A lower bound worked in full for chloroallene (H₂CCCHCl) with C1–H1 and C1–H2 at 1.8 Å, (4e, 4o)

The model geometry is Cs, with these bond lengths in Å: C1–C2 1.29; C2–C3 1.29; C3–Cl 1.75; C1–H1, C1–H2 1.08; C3–H3 1.07. Angles: C1–C2–C3 180°, Cl–C3–C2 122°, H1–C1–C2 122°, H3–C3–C2 125°. Dihedrals: H1–C1–C3–Cl −90°, H3–C3–C1–H1 90°. From there C1–H1 and C1–H2 are set to 1.8 Å, the pieces moving rigidly. H is the Coulomb Hamiltonian of 4 electrons in the 4 natural orbitals of a ¹A′ CASSCF/6-31G solution, with 17 inner orbitals (14 a′, 3 a″) kept full.

Orbitals (Cs labels; main atomic weights):
1 (a′): σ(C1–H1, C1–H2); H1/H2 1s 37%, C1 2p 34%
2 (a″): σ(C1–H1, C1–H2); H1/H2 1s 56%, C1 2p 40%
3 (a′): σ*(C1–H1, C1–H2); H1/H2 1s 63%, C1 2s 20%
4 (a″): σ*(C1–H1, C1–H2); C1 2p 49%, H1/H2 1s 44%

With E_pq = Σ_σ a†_pσ a_qσ, and leaving out the constant energy of the nuclei and inner orbitals, H = Σ h_pq E_pq + ½ Σ (pq|rs)(E_pq E_rs − δ_qr E_ps). The integrals below, rounded to whole millihartrees (mEh), define this finite model, whose lower bounds say nothing about the continuum. Those not related to them by permutation symmetry are zero.
h₁₁ = −1688, h₂₂ = −1449, h₃₃ = −1317, h₄₄ = −1239, h₁₃ = −212, h₂₄ = 124
(11|11) = 466, (22|22) = 370, (33|33) = 432, (44|44) = 430, (11|22) = 383, (11|33) = 428, (11|44) = 405, (22|33) = 380, (22|44) = 381, (33|44) = 397
(12|12) = 96, (13|13) = 123, (14|14) = 44, (23|23) = 88, (24|24) = 108, (34|34) = 106
(11|13) = 97, (11|24) = −47, (12|14) = 18, (12|23) = −63, (12|34) = −95, (13|22) = 20, (13|24) = −95, (13|33) = 44, (13|44) = 59, (14|23) = −55, (14|34) = −28, (22|24) = −13, (23|34) = 74, (24|33) = −1, (24|44) = −58

Enclose its lowest singlet energy E by a trial state and a certificate short enough to check.

Energy bounds are rounded outwards (lower ones down, upper ones up), and floors on eigenvalues and the certificate's constant are rounded down. Gaps come from the printed energies.

The determinant Φ with occupations |2200⟩ has E₀ = 2h₁₁ + 2h₂₂ + (11|11) + (22|22) + 4(11|22) − 2(12|12) = −4098. These orthogonal functions have its spin:
E₃₁E₄₂Φ, with squared norm 4 and coupling to Φ 4(13|24) − 2(14|23) = −270
E₃₂²Φ/2, with coupling to Φ (23|23) = 88, lies −2h₂₂ + 2h₃₃ − (22|22) + (33|33) − 4(11|22) + 4(11|33) + 2(12|12) − 2(13|13) = 452 above it
E₃₁²Φ/2, with coupling to Φ (13|13) = 123
E₄₂²Φ/2, with coupling to Φ (24|24) = 108
E₄₁²Φ/2, with coupling to Φ (14|14) = 44
On Φ and these, H − E₀ has the lower triangle [0; −270, 3372; 88, 300, 452; 123, −190, 96, 712; 108, −190, 106, 0, 672; 44, 300, 0, 106, 96, 830]. The coefficients 1, 0.08, −0.18, −0.11, −0.09, −0.05 give E ≤ −4098 − 69.115/1.0807 ≤ −4161.95. Full CI, which is numerically exact, gives E ≤ −4190.934, so the correlation energy E₀ − E is 92.934 mEh.

On 4 electrons, H is a sum over pairs of K = (h + h′)/3 + v, where h and h′ act on the pair's two electrons and v is their repulsion. A singlet has on average 3 singlet and 3 triplet pairs. Each costs at least K's lowest eigenvalue for its spin (the D condition). The normalized pair 11 has 2×(−1688)/3 + 466 = −659.3, and 12 has (−1688 − 1449)/3 + 383 ± 96. Here are K's blocks, as rounded lower triangles, each with a floor on its eigenvalues that was proved by exact elimination.
Singlet 11, 13, 22, 24, 33, 44: [−659.3; 37.2, −450.7; 96.0, −89.1, −596.0; 25.5, −150.0, 40.1, −407.0; 123.0, −37.7, 88.0, 104.7, −446.0; 44.0, −39.6, 108.0, −23.6, 106.0, −396.0] ≥ −765.7
Singlet 12, 14, 23, 34: [−566.7; 12.3, −526.7; −113.7, −190.0, −454.0; −150.0, −39.7, 114.3, −349.0] ≥ −716.5
Triplet 12, 14, 23, 34: [−758.7; −23.7, −614.7; −12.3, 0, −630.0; −40.0, 16.3, 33.7, −561.0] ≥ −769.5
Triplet 13, 24: [−696.7; −40.0, −623.0] ≥ −714.3
So E ≥ −3×765.7 − 3×769.5 = −4605.6, a gap of 446% of the correlation energy.

Holes give the Q condition. The full shell has the Fock elements F₁₁ = −1688 + 466 + 2×383 − 96 + 2×428 − 123 + 2×405 − 44 = 947, F₂₂ = −1449 + 370 + 2×383 − 96 + 2×380 − 88 + 2×381 − 108 = 917, F₃₃ = −1317 + 432 + 2×428 − 123 + 2×380 − 88 + 2×397 − 106 = 1208, F₄₄ = −1239 + 430 + 2×405 − 44 + 2×381 − 108 + 2×397 − 106 = 1299, F₁₃ = 178 and F₂₄ = −135, and the energy tr(h + F) = −1322. Its 4 holes have −F for h and the same repulsion, and form 3 singlet and 3 triplet pairs.
Singlet 11, 13, 22, 24, 33, 44: [−165.3; 53.3, −167.3; 96.0, −89.1, −241.3; 25.5, −150.0, 45.3, −249.7; 123.0, −21.7, 88.0, 104.7, −373.3; 44.0, −39.6, 108.0, −18.4, 106.0, −436.0] ≥ −553.0
Singlet 12, 14, 23, 34: [−142.3; 16.0, −299.7; −102.3, −190.0, −240.3; −150.0, −28.3, 118.0, −332.7] ≥ −486.7
Triplet 12, 14, 23, 34: [−334.3; −20.0, −387.7; −23.7, 0, −416.3; −40.0, 27.7, 30.0, −544.7] ≥ −560.1
Triplet 13, 24: [−413.3; −40.0, −465.7] ≥ −487.4
So E ≥ −1322 − 3×553.0 − 3×560.1 = −4661.3, a gap of 506%.

Subtracting squares first does better. Let γ_pq = ⟨E_pq⟩ and Γ_pq,rs = Σ_στ ⟨a†_pσ a†_qτ a_sτ a_rσ⟩ = Γ_qp,sr = Γ_rs,pq in a real state, so that ⟨H⟩ = Σ h_pq γ_pq + ½ Σ (pr|qs) Γ_pq,rs. ‖B‖² is ⟨B†B⟩ summed over any spin components, P†_pq = a†_p↑a†_q↓ + a†_q↑a†_p↓ (one term if p = q), and σ_pq = a†_p σ a_q with Pauli's matrices.
s₁ = ‖P†₁₂ − 0.52P†₂₃ − 0.27P†₃₄ + 0.22P†₁₄‖² = 2.7834 − 1.0484γ₁₁ − 1.2704γ₂₂ − 0.3433γ₃₃ − 0.1213γ₄₄ + 1.1588γ₁₃ − 0.7208γ₂₄ + Γ₁₂,₁₂ + Γ₁₂,₂₁ + 0.0484Γ₁₄,₁₄ + 0.0484Γ₁₄,₄₁ + 0.2704Γ₂₃,₂₃ + 0.2704Γ₂₃,₃₂ + 0.0729Γ₃₄,₃₄ + 0.0729Γ₃₄,₄₃ + 0.44Γ₁₂,₁₄ − 1.04Γ₁₂,₂₃ − 1.04Γ₁₂,₃₂ − 0.54Γ₁₂,₃₄ + 0.44Γ₁₂,₄₁ − 0.54Γ₁₂,₄₃ − 0.2288Γ₁₄,₂₃ − 0.2288Γ₁₄,₃₂ − 0.1188Γ₁₄,₃₄ − 0.1188Γ₁₄,₄₃ + 0.2808Γ₂₃,₃₄ + 0.2808Γ₂₃,₄₃
s₂ = ‖P†₂₂ + 0.89P†₁₁ + 0.35P†₃₃ + 0.21P†₄₄‖² = 1.9587 − 0.7921γ₁₁ − γ₂₂ − 0.1225γ₃₃ − 0.0441γ₄₄ + 0.39605Γ₁₁,₁₁ + 0.5Γ₂₂,₂₂ + 0.06125Γ₃₃,₃₃ + 0.02205Γ₄₄,₄₄ + 0.89Γ₁₁,₂₂ + 0.3115Γ₁₁,₃₃ + 0.1869Γ₁₁,₄₄ + 0.35Γ₂₂,₃₃ + 0.21Γ₂₂,₄₄ + 0.0735Γ₃₃,₄₄
s₃ = ‖E₁₃ − 0.8E₂₄ + 0.38E₃₁ − 0.33E₄₂‖² = 0.1444γ₁₁ + 0.1089γ₂₂ + γ₃₃ + 0.64γ₄₄ + 1.1444Γ₁₃,₃₁ + 0.7489Γ₂₄,₄₂ + 0.76Γ₁₁,₃₃ − 1.268Γ₁₂,₃₄ − 1.8508Γ₁₄,₃₂ + 0.528Γ₂₂,₄₄
s₄ = ‖P†₁₃ − 0.91P†₂₄ − 0.9P†₂₂ − 0.15P†₃₃‖² = 4.4887 − γ₁₁ − 1.6381γ₂₂ − 1.0225γ₃₃ − 0.8281γ₄₄ + 0.3γ₁₃ − 1.638γ₂₄ + Γ₁₃,₁₃ + Γ₁₃,₃₁ + 0.405Γ₂₂,₂₂ + 0.8281Γ₂₄,₂₄ + 0.8281Γ₂₄,₄₂ + 0.01125Γ₃₃,₃₃ − 1.8Γ₁₃,₂₂ − 1.82Γ₁₃,₂₄ − 0.3Γ₁₃,₃₃ − 1.82Γ₁₃,₄₂ + 1.638Γ₂₂,₂₄ + 0.135Γ₂₂,₃₃ + 0.273Γ₂₄,₃₃
s₅ = ‖σ₁₁ + 0.45σ₂₂ − 0.41σ₁₃‖² = 3γ₁₁ + 0.6075γ₂₂ + 0.5043γ₃₃ − 2.46γ₁₃ − 3Γ₁₁,₁₁ − 0.9Γ₁₂,₁₂ − 1.8Γ₁₂,₂₁ − 0.3362Γ₁₃,₁₃ − 0.1681Γ₁₃,₃₁ − 0.6075Γ₂₂,₂₂ + 2.46Γ₁₁,₁₃ + 0.738Γ₁₂,₂₃ + 0.369Γ₁₂,₃₂
s₆ = ‖P†₁₁ − 0.9P†₂₂ − 0.15P†₄₄ + 0.12P†₃₃‖² = 1.8469 − γ₁₁ − 0.81γ₂₂ − 0.0144γ₃₃ − 0.0225γ₄₄ + 0.5Γ₁₁,₁₁ + 0.405Γ₂₂,₂₂ + 0.0072Γ₃₃,₃₃ + 0.01125Γ₄₄,₄₄ − 0.9Γ₁₁,₂₂ + 0.12Γ₁₁,₃₃ − 0.15Γ₁₁,₄₄ − 0.108Γ₂₂,₃₃ + 0.135Γ₂₂,₄₄ − 0.018Γ₃₃,₄₄
s₇ = ‖E₁₄ − 0.33E₁₂ + 0.1E₂₁‖² = 0.01γ₁₁ + 0.1089γ₂₂ + γ₄₄ − 0.66γ₂₄ + 0.1189Γ₁₂,₂₁ + Γ₁₄,₄₁ − 0.066Γ₁₁,₂₂ + 0.2Γ₁₁,₂₄ − 0.66Γ₁₂,₄₁
s₈ = ‖P†₂₃ − 0.8P†₁₄ + 0.66P†₁₂ − 0.15P†₃₄‖² = 4.1962 − 1.0756γ₁₁ − 1.4356γ₂₂ − 1.0225γ₃₃ − 0.6625γ₄₄ − 1.56γ₁₃ + 1.356γ₂₄ + 0.4356Γ₁₂,₁₂ + 0.4356Γ₁₂,₂₁ + 0.64Γ₁₄,₁₄ + 0.64Γ₁₄,₄₁ + Γ₂₃,₂₃ + Γ₂₃,₃₂ + 0.0225Γ₃₄,₃₄ + 0.0225Γ₃₄,₄₃ − 1.056Γ₁₂,₁₄ + 1.32Γ₁₂,₂₃ + 1.32Γ₁₂,₃₂ − 0.198Γ₁₂,₃₄ − 1.056Γ₁₂,₄₁ − 0.198Γ₁₂,₄₃ − 1.6Γ₁₄,₂₃ − 1.6Γ₁₄,₃₂ + 0.24Γ₁₄,₃₄ + 0.24Γ₁₄,₄₃ − 0.3Γ₂₃,₃₄ − 0.3Γ₂₃,₄₃

In ⟨H⟩ − 110s₁ − 137.9s₂ − 63s₃ − 58s₄ − 13.6s₅ − 37.2s₆ − 33.9s₇ − 3s₈, these coefficients change:
constant: −2.7834×110 − 1.9587×137.9 − 4.4887×58 − 1.8469×37.2 − 4.1962×3 ≥ −917.92
γ₁₁: −1688 + 1.0484×110 + 0.7921×137.9 − 0.1444×63 + 58 − 3×13.6 + 37.2 − 0.01×33.9 + 1.0756×3 ≈ −1415.25
γ₂₂: −1449 + 1.2704×110 + 137.9 − 0.1089×63 + 1.6381×58 − 0.6075×13.6 + 0.81×37.2 − 0.1089×33.9 + 1.4356×3 ≈ −1060.72
γ₃₃: −1317 + 0.3433×110 + 0.1225×137.9 − 63 + 1.0225×58 − 0.5043×13.6 + 0.0144×37.2 + 1.0225×3 ≈ −1269.29
γ₄₄: −1239 + 0.1213×110 + 0.0441×137.9 − 0.64×63 + 0.8281×58 + 0.0225×37.2 − 33.9 + 0.6625×3 ≈ −1242.94
γ₁₃: −424 − 1.1588×110 − 0.3×58 + 2.46×13.6 + 1.56×3 ≈ −530.73
γ₂₄: 248 + 0.7208×110 + 1.638×58 + 0.66×33.9 − 1.356×3 ≈ 440.6
Γ₁₁,₁₁: 233 − 0.39605×137.9 + 3×13.6 − 0.5×37.2 ≈ 200.58
Γ₁₂,₁₂: 383 − 110 + 0.9×13.6 − 0.4356×3 ≈ 283.93
Γ₁₂,₂₁: 96 − 110 + 1.8×13.6 − 0.1189×33.9 − 0.4356×3 ≈ 5.14
Γ₁₃,₁₃: 428 − 58 + 0.3362×13.6 ≈ 374.57
Γ₁₃,₃₁: 123 − 1.1444×63 − 58 + 0.1681×13.6 ≈ −4.81
Γ₁₄,₁₄: 405 − 0.0484×110 − 0.64×3 ≈ 397.76
Γ₁₄,₄₁: 44 − 0.0484×110 − 33.9 − 0.64×3 ≈ 2.86
Γ₂₂,₂₂: 185 − 0.5×137.9 − 0.405×58 + 0.6075×13.6 − 0.405×37.2 ≈ 85.76
Γ₂₃,₂₃: 380 − 0.2704×110 − 3 ≈ 347.26
Γ₂₃,₃₂: 88 − 0.2704×110 − 3 ≈ 55.26
Γ₂₄,₂₄: 381 − 0.8281×58 ≈ 332.97
Γ₂₄,₄₂: 108 − 0.7489×63 − 0.8281×58 ≈ 12.79
Γ₃₃,₃₃: 216 − 0.06125×137.9 − 0.01125×58 − 0.0072×37.2 ≈ 206.63
Γ₃₄,₃₄: 397 − 0.0729×110 − 0.0225×3 ≈ 388.91
Γ₃₄,₄₃: 106 − 0.0729×110 − 0.0225×3 ≈ 97.91
Γ₄₄,₄₄: 215 − 0.02205×137.9 − 0.01125×37.2 ≈ 211.54
Γ₁₁,₁₃: 194 − 2.46×13.6 ≈ 160.54
Γ₁₁,₂₂: 96 − 0.89×137.9 + 0.9×37.2 + 0.066×33.9 ≈ 8.99
Γ₁₁,₂₄: 36 − 0.2×33.9 = 29.22
Γ₁₁,₃₃: 123 − 0.3115×137.9 − 0.76×63 − 0.12×37.2 ≈ 27.7
Γ₁₁,₄₄: 44 − 0.1869×137.9 + 0.15×37.2 ≈ 23.81
Γ₁₂,₁₄: −94 − 0.44×110 + 1.056×3 ≈ −139.23
Γ₁₂,₂₃: −126 + 1.04×110 − 0.738×13.6 − 1.32×3 ≈ −25.6
Γ₁₂,₃₂: 40 + 1.04×110 − 0.369×13.6 − 1.32×3 ≈ 145.42
Γ₁₂,₃₄: −190 + 0.54×110 + 1.268×63 + 0.198×3 ≈ −50.12
Γ₁₂,₄₁: 36 − 0.44×110 + 0.66×33.9 + 1.056×3 ≈ 13.14
Γ₁₂,₄₃: −110 + 0.54×110 + 0.198×3 ≈ −50.01
Γ₁₃,₂₂: −126 + 1.8×58 = −21.6
Γ₁₃,₂₄: −190 + 1.82×58 = −84.44
Γ₁₃,₃₃: 88 + 0.3×58 = 105.4
Γ₁₃,₄₂: −110 + 1.82×58 = −4.44
Γ₁₄,₂₃: −190 + 0.2288×110 + 1.6×3 ≈ −160.03
Γ₁₄,₃₂: −190 + 0.2288×110 + 1.8508×63 + 1.6×3 ≈ −43.43
Γ₁₄,₃₄: 118 + 0.1188×110 − 0.24×3 ≈ 130.35
Γ₁₄,₄₃: −56 + 0.1188×110 − 0.24×3 ≈ −43.65
Γ₂₂,₂₄: −26 − 1.638×58 ≈ −121
Γ₂₂,₃₃: 88 − 0.35×137.9 − 0.135×58 + 0.108×37.2 ≈ 35.92
Γ₂₂,₄₄: 108 − 0.21×137.9 − 0.528×63 − 0.135×37.2 ≈ 40.76
Γ₂₃,₃₄: 148 − 0.2808×110 + 0.3×3 ≈ 118.01
Γ₂₃,₄₃: −2 − 0.2808×110 + 0.3×3 ≈ −31.99
Γ₂₄,₃₃: 148 − 0.273×58 ≈ 132.17
Γ₃₃,₄₄: 106 − 0.0735×137.9 + 0.018×37.2 ≈ 96.53
Sharing each, unrounded, among its equal moments gives new integrals, and a new K.
Singlet 11, 13, 22, 24, 33, 44: [−542.33; −11.57, −525.09; 8.99, −15.27, −535.64; 20.66, −44.44, 18.29, −422.13; 27.70, −50.57, 35.92, 93.46, −432.93; 23.81, −39.60, 40.76, 21.83, 96.53, −405.55] ≥ −549.25
Singlet 12, 14, 23, 34: [−536.25; 10.39, −485.45; −28.54, −101.73, −374.16; −50.06, −45.11, 116.45, −350.58] ≥ −549.24
Triplet 12, 14, 23, 34: [−546.53; −2.75, −491.17; 2.95, −58.30, −484.67; −0.06, −1.46, 1.57, −546.41] ≥ −546.74
Triplet 13, 24: [−515.47; −40.00, −447.71] ≥ −534.01
So E ≥ −917.92 − 3×549.25 − 3×546.74 = −4205.89, a gap of 16%, and with the short trial state −4205.89 ≤ E ≤ −4161.95.

What each square buys, with the weights optimized afresh each time:
square | E ≥ with those up to it | E ≥ with all but it
s₁ | −4476 | −4395
s₂ | −4385.1 | −4366.5
s₃ | −4303.0 | −4330.5
s₄ | −4287.6 | −4265.2
s₅ | −4256.8 | −4264.4
s₆ | −4229.2 | −4247.8
s₇ | −4207.9 | −4226.5
s₈ | −4205.5 | −4207.9

A semidefinite program over all squares of aa, a†a† and a†a (DQG) certifies −4192.713 (a gap of 1.9%, in 0.07 s). Adding T1 and T2′, the sums of two squares of cubic operators whose three-electron terms cancel, gives −4190.935 (exact but for rounding).